Local energies of the spin-(½, 3/2, ½) XXZ trimerized chain with single-ion anisotropy

Each cell n ∈ ℤ has spins aₙ, bₙ and cₙ of lengths ½, 3/2 and ½ (ħ = 1), and

H = Σₙ [aˣₙbˣₙ + aʸₙbʸₙ + bˣₙcˣₙ + bʸₙcʸₙ − 0.5 [aᶻₙbᶻₙ + bᶻₙcᶻₙ + (bᶻₙ)²] + 1.5 (cˣₙaˣₙ₊₁ + cʸₙaʸₙ₊₁) − 0.75 cᶻₙaᶻₙ₊₁].

Bound the ground-state energy per cell, e, by Barta's inequality with Jastrow functions.

Bounds are rounded outwards (lower ones down, upper ones and ⟨H⟩ up), but values after ≈ are rounded to the nearest. Gaps come from the printed bounds.

Turning a₁, c₁, b₂, a₃, c₃, b₄, … by π about z leaves no positive off-diagonal element. The ground state is then nonnegative, so for any ψ > 0, e is an average of the local energy Hψ/ψ per cell over configurations, and at least its minimum. For spins of length s and z component m, put ψ = φ Π √binomial(2s, s + m). A step from m to m ± 1 then contributes s ∓ m in place of a square root. A pattern lists the sites in the order a₁, b₁, c₁, a₂, … and repeats. Single and double arrows are m = ±½ and ±3/2.

For φ = 1 the local energy is −2.0625 on ↑⇑↑, −3.1875 on ↑⇑↓, −1.5625 on ↑↑↑, −2.1875 on ↑↑↓, −3.5625 on ↑⇓↑ and −3.9375 on ↑⇓↑↓⇑↓, and a search of all patterns finds nothing lower than −3.9375.

For φ = Πₙ u^((bᶻₙ)²), lowering aᶻₙ and raising bᶻₙ multiplies φ by u^(2bᶻₙ + 1); lowering bᶻₙ and raising cᶻₙ, by u^(−2bᶻₙ + 1); lowering cᶻₙ and raising aᶻₙ₊₁, by 1 (with the values before the move).

pattern | local energy | at u = 4/3
↑⇑↑ | −2.0625 | −2.0625
↑⇑↓ | −1.6875 − 1.5u⁻² | −2.5313
↑↑↑ | −0.5625 − u² | −2.3403
↑↑↓ | −1.6875 − 0.5u² | −2.5764
↑↑↑↓↓↓ | −0.9375 − u² | −2.7153
↑⇓↑↓⇑↓ | −0.9375 − 3u⁻² | −2.6250

Each piece of the local energy depends on at most two consecutive spins, so a configuration is a path through overlapping words, and the lowest is a cycle. The table shows a few, including the lowest from a search of them all, the pattern ↑↑↑↓↓↓, so e ≥ −391/144 ≈ −2.7153.

A matrix-product state of bond dimension 32 gives e ≤ −2.3913. Each row below optimizes one factor for every product of z components of its type and of even degree. Distances count places in the order above. The factors printed above were simplified, so a row of the same type can do better. A gap is the distance to −2.3913 as a fraction of that bound's depth below the infinite-temperature energy of −0.625.

products | factors | e ≥ | gap | some lowest patterns | ⟨H⟩ in ψ | time
one site | 1 | −2.670 | 16% | ↑↑↑↓↓↓, ↑⇓↑↓⇑↓ | −2.366 | 0.01 s
pairs, distance ≤ 1 | 4 | −2.488 | 5.5% | ↑⇓↑, ↑↑↑↓↓↓, ↑⇓↑↓⇑↓ | −2.378 | 0.01 s
pairs, distance ≤ 2 | 7 | −2.478 | 4.9% | ↑⇑↓↑⇓↓, ↑⇓↑↓⇑↓, ↓⇑↑↓⇓↑ | −2.378 | 0.04 s
pairs, distance ≤ 3 | 10 | −2.472 | 4.6% | ↑⇑↓↑⇓↓, ↑↑↑↓↓↓, ↓⇑↑↓⇓↑ | −2.379 | 0.08 s
pairs, distance ≤ 4 | 13 | −2.471 | 4.5% | ↑⇑↓↑⇓↓, ↑↑↑↓↓↓, ↓⇑↑↓⇓↑ | not computed | 0.5 s
degree ≤ 4, distance ≤ 1 | 6 | −2.473 | 4.6% | ↑↑↑, ↑⇑↓↑⇓↓, ↓⇑↑↓⇓↑ | −2.379 | 0.02 s
degree ≤ 4, distance ≤ 2 | 14 | −2.430 | 2.2% | ↑↓↑, ↑⇑↑↓⇓↓, ↑⇑↓↑⇓↓ | −2.3835 | 0.2 s

So local energies and that state give −2.430 ≤ e ≤ −2.3913. The lower bound comes from the optimized factors of the row “degree ≤ 4, distance ≤ 2”, by a separate certificate that is not printed. For comparison, locally translation-invariant density matrices on seven spins give e ≥ −2.3963 (2 s), a gap of 0.0050, which is 7.7 times narrower than the 0.0387 of local energies. Altogether, with those density matrices, −2.3963 ≤ e ≤ −2.3913.